Sharing the kinetic energy among the terms of the potential −0.5/r^(3/2) + 0.25r² + r³ in two dimensions

In the continuum in two dimensions, H = −∇² + V(r) (ħ = 1, mass ½), with V(r) = −0.5/r^(3/2) + 0.25r² + r³. Bound the lowest level E for |m| = 1, |m| = 2 and |m| = 4 by splitting H into three one-term problems. Errors, in brackets, are relative to the kinetic energy.

Bounds are rounded outwards (lower ones down, upper ones up), and the scaled levels ε are rounded down. Errors come from the printed numbers.

Give each term a share x of T = −∇². The lowest level of a sum is at least the sum of the lowest levels, which by scaling are 0.0625ε/x³ for −0.5/r^(3/2), 0.5√x ε for 0.25r² and x^(3/5) ε for r³. Each ε is the level for coefficients of unit size. It depends on λ, where the centrifugal term is (λ² − ¼)/r². For r², ε = 2 + 2λ. Validated node counts bound ε from below in the other cases. The best shares make ⟨T⟩ equal in the pieces' own ground states. Next, λ²/r² can have its own shares y, so that a piece's kinetic part is proportional to x(−d²/dr² − 1/(4r²)) + yλ²/r², and its own λ is λ√(y/x). The best y make the pieces agree on ⟨1/r²⟩ too. Moments are uncertified, as is a piece's slack, which is its energy in the true state minus its lowest level. Errors are measured from the middle of the true level's interval.

For |m| = 1, λ = 1, and the true level has 4.50435 < E < 4.50436, ⟨T⟩ ≈ 3.23 and ⟨1/r²⟩ ≈ 1.65. With ε = −0.0178006, 4 and 4.78991, equal shares give −0.030 + 1.155 + 2.478, or E ≥ 3.60 (28%), and ⟨T⟩ ≈ 0.270, 1.73 and 4.46. Shares 0.179, 0.0938 and 0.7272 give −0.194 + 0.613 + 3.957, or E ≥ 4.37 (4.2%), with ⟨T⟩ ≈ 3.25, 3.27 and 3.26, and ⟨1/r²⟩ ≈ 2.43, 1.63 and 1.56. With both kinds of share:
term | x | y | own λ | ε | level | ⟨1/r²⟩ | share of slack
−0.5/r^(3/2) | 0.036 | 0.267 | 2.7234 | −0.000125221 | −0.1677 | 1.67 | 88%
0.25r² | 0.1 | 0.0901 | 0.94921 | 3.89842 | 0.6164 | 1.67 | 3%
r³ | 0.864 | 0.6429 | 0.86261 | 4.41518 | 4.0444 | 1.67 | 9%
This sums to E ≥ 4.493 (0.35%), so y removes 92% of the error. The radial function r exp(−½(r/b)²) has ⟨H⟩ ≈ 2/b² − 0.453201/b^(3/2) + 0.5b² + 3.32335b³. At b = 0.787 that is 3.22909 − 0.64913 + 0.30968 + 1.61995, so E ≤ 4.5096 (0.16%).

For |m| = 2, λ = 2, and the true level has 7.72901 < E < 7.72902, ⟨T⟩ ≈ 4.91 and ⟨1/r²⟩ ≈ 0.806. With ε = −0.000628446, 6 and 7.64711, equal shares give −0.001 + 1.732 + 3.956, or E ≥ 5.68 (42%), and ⟨T⟩ ≈ 0.00954, 2.60 and 7.12. Shares 0.0699, 0.0927 and 0.8374 give −0.1150 + 0.9134 + 6.8748, or E ≥ 7.673 (1.1%), with ⟨T⟩ ≈ 4.94, 4.93 and 4.93, and ⟨1/r²⟩ ≈ 1.05, 0.821 and 0.794. With both kinds of share:
term | x | y | own λ | ε | level | ⟨1/r²⟩
−0.5/r^(3/2) | 0.01 | 0.0895 | 5.9833 | −0.00000163176 | −0.10199 | 0.807
0.25r² | 0.088 | 0.0962 | 2.0911 | 6.18221 | 0.91697 | 0.806
r³ | 0.902 | 0.8143 | 1.9003 | 7.35298 | 6.91174 | 0.806
This sums to E ≥ 7.7267 (0.047%), so y removes 96% of the error. The radial function r² exp(−½(r/b)^2.1) has ⟨H⟩ ≈ 3.338697/b² − 0.303679/b^(3/2) + 0.674368b² + 4.935766b³. At b = 0.824 that is 4.91725 − 0.40600 + 0.45788 + 2.76144, so E ≤ 7.7306 (0.032%).

For |m| = 4, λ = 4, and the true level has 14.369390 < E < 14.369391, ⟨T⟩ ≈ 8.71 and ⟨1/r²⟩ ≈ 0.428. With ε = −0.0000155487, 10 and 13.8888, equal shares give −0.00003 + 2.887 + 7.184, or E ≥ 10.07 (49%), and ⟨T⟩ ≈ 0.000236, 4.33 and 12.9. Shares 0.024, 0.0823 and 0.8937 give −0.0703 + 1.4344 + 12.9831, or E ≥ 14.347 (0.26%), with ⟨T⟩ ≈ 8.79, 8.71 and 8.72, and ⟨1/r²⟩ ≈ 0.505, 0.436 and 0.427. With both kinds of share:
term | x | y | own λ | ε | level | ⟨1/r²⟩
−0.5/r^(3/2) | 0.0029 | 0.0276 | 12.340 | −0.0000000252242 | −0.064640 | 0.427
0.25r² | 0.072 | 0.0852 | 4.3512 | 10.7024 | 1.435878 | 0.428
r³ | 0.9251 | 0.8872 | 3.9172 | 13.619 | 12.997458 | 0.428
This sums to E ≥ 14.36869 (0.0080%), so y removes 97% of the error. The radial function r⁴ exp(−½(r/b)^2.2) has ⟨H⟩ ≈ 6.377924/b² − 0.204512/b^(3/2) + 0.981544b² + 8.2980495b³. At b = 0.856 that is 8.704259 − 0.258231 + 0.719213 + 5.204719, so E ≤ 14.36996 (0.0065%).